The vorticity at which a superconducting ring nucleates in a non-uniform field

The linearized Ginzburg–Landau operator H = (−i∇ − A)² − 6r² acts on the continuum ring 1/2 < r < 1, with ∂ψ/∂r = 0 at r = 1/2 and ∂ψ/∂r = 0 at r = 1. The field is B = 4 − 16r², in the hole too, so A_φ = 2r − 4r³. Which angular factor e^(imφ) has the lowest level E, and what is E?

Bounds, including those on the potential, are rounded outwards (lower ones down, upper ones up). Gaps come from the printed numbers.

The enclosed flux is Φ = 2r² − 4r⁴ quanta, and sector m has the potential (m − Φ)²/r² − 6r². Since −2 ≤ Φ ≤ 0.25, any m < −2 or m > 1 has a higher potential everywhere than the nearer of those two, and can't be lowest. Put r = 1/2 + ½x and call the radial function f(x). For f > 0 obeying the boundary conditions, a sector's lowest level lies within the range of Hf/f (Barta). When its numerator and denominator are expanded in x^j(1 − x)^(n − j), with n the larger degree, Hf/f is a weighted mean of the ratios of their coefficients. Numerical solutions suggest separating the sectors at −2.6.

The potential alone exceeds −1.1 for m = 1.

m = 0: Hf = [−(16 + 16x)f″ − 16f′ − (5 + 19x + 25x² + 7x³ − 15x⁴ − 17x⁵ − 7x⁶ − x⁷)f]/(4 + 4x), with f′(1) = 0 and f′(0) = 0.
  f = 26 + 5x² − 2x³ − 6x⁴ + 4x⁵, f′ = 10x − 6x² − 24x³ + 20x⁴,
  Hf/f = (−290 − 622x + 765x² − 11x³ − 1267x⁴ + 551x⁵ + 345x⁶ + 23x⁷ − 117x⁸ − 51x⁹ + 24x¹⁰ + 22x¹¹ + 4x¹²)/(104 + 104x + 20x² + 12x³ − 32x⁴ − 8x⁵ + 16x⁶).
The ratios are −290/104 ≈ −2.79, −4102/1352 ≈ −3.03, −25217/8028 ≈ −3.14, −90371/28812 ≈ −3.14, −213121/69616 ≈ −3.06, −353121/119256 ≈ −2.96, −426872/148416 ≈ −2.88, −382938/135104 ≈ −2.83, −253778/89232 ≈ −2.84, −120610/41696 ≈ −2.89, −38652/13092 ≈ −2.95, −7416/2484 ≈ −2.99, −624/216 ≈ −2.89, all below −2.6.

m = −2: Hf = [−(16 + 32x + 16x²)f″ − (16 + 16x)f′ + (75 − 24x − 108x² − 96x³ − 8x⁴ + 32x⁵ + 24x⁶ + 8x⁷ + x⁸)f]/(4 + 8x + 4x²).
  f = 3 + 6x² − 4x³, f′ = 12x − 12x²,
  Hf/f = (33 − 264x + 702x² − 156x³ − 576x⁴ − 48x⁵ + 408x⁶ + 248x⁷ + 19x⁸ − 48x⁹ − 26x¹⁰ − 4x¹¹)/(12 + 24x + 36x² + 32x³ − 8x⁴ − 16x⁵).
The ratios are 33/12 ≈ 2.75, 99/156 ≈ 0.63, −123/936 ≈ −0.13, −273/3416 ≈ −0.08, 2658/8384 ≈ 0.32, 10326/14432 ≈ 0.72, 16458/17656 ≈ 0.93, 14390/15256 ≈ 0.94, 7968/9076 ≈ 0.88, 3600/3524 ≈ 1.02, 1440/800 ≈ 1.80, 288/80 ≈ 3.60, all above −2.6.

m = −1: Hf = [−(16 + 32x + 16x²)f″ − (16 + 16x)f′ + (19 − 24x − 76x² − 64x³ + 32x⁵ + 24x⁶ + 8x⁷ + x⁸)f]/(4 + 8x + 4x²).
  f = 5 + 3x² − x³ − 2x⁴ + x⁵, f′ = 6x − 3x² − 8x³ + 5x⁴,
  Hf/f = (−1 − 312x + 109x² + 309x³ − 450x⁴ − 289x⁵ + 312x⁶ + 188x⁷ − 19x⁸ − 64x⁹ − 21x¹⁰ + 7x¹¹ + 6x¹² + x¹³)/(20 + 40x + 32x² + 20x³ − 4x⁴ − 16x⁵ + 4x⁷).
The ratios are −1/20 ≈ −0.05, −325/300 ≈ −1.08, −3713/2072 ≈ −1.79, −19370/8732 ≈ −2.22, −60720/25056 ≈ −2.42, −128176/51668 ≈ −2.48, −193970/78688 ≈ −2.47, −218276/89484 ≈ −2.44, −185388/75868 ≈ −2.44, −117644/47296 ≈ −2.49, −53632/21048 ≈ −2.55, −16320/6328 ≈ −2.58, −2912/1152 ≈ −2.53, −224/96 ≈ −2.33, all above −2.6.

So the ground state has m = 0. Polynomials fitted to flatten Hf/f about the numerical energies, checked exactly, for it and for m = −1, which lies about 0.651 higher:
degree | E ≥ | E ≤ | m = −1 level ≥ | ≤ | E's gap/splitting | seconds
3 | −3.7 | −1.2 | −3.0 | −0.3 | 3.8 | 0.01
4 | −3.27 | −2.56 | −2.56 | −1.95 | 1.1 | 0.02
6 | −2.9462 | −2.9437 | −2.308 | −2.279 | 0.0038 | 0.01
8 | −2.94531 | −2.94481 | −2.2951 | −2.2929 | 7.7e-4 | 0.02
11 | −2.9450657 | −2.9450620 | −2.294026 | −2.294006 | 5.7e-6 | 0.04

The candidate sectors' lowest levels are about 1.406 (m = −2), −2.294 (m = −1), −2.945 (m = 0) and −0.099 (m = 1). The commutator bound H ≥ −B − 6r² would claim −1.5, which is false here: it omits a boundary term.

The lowest sector as B is scaled:
factor | m | lower | upper
0.3 | 0 | −3.7125 | −3.7124
0.55 | 0 | −3.5307 | −3.5306
0.85 | 0 | −3.1761 | −3.1760
1 | 0 | −2.9451 | −2.9450
1.1 | 0 | −2.7721 | −2.7720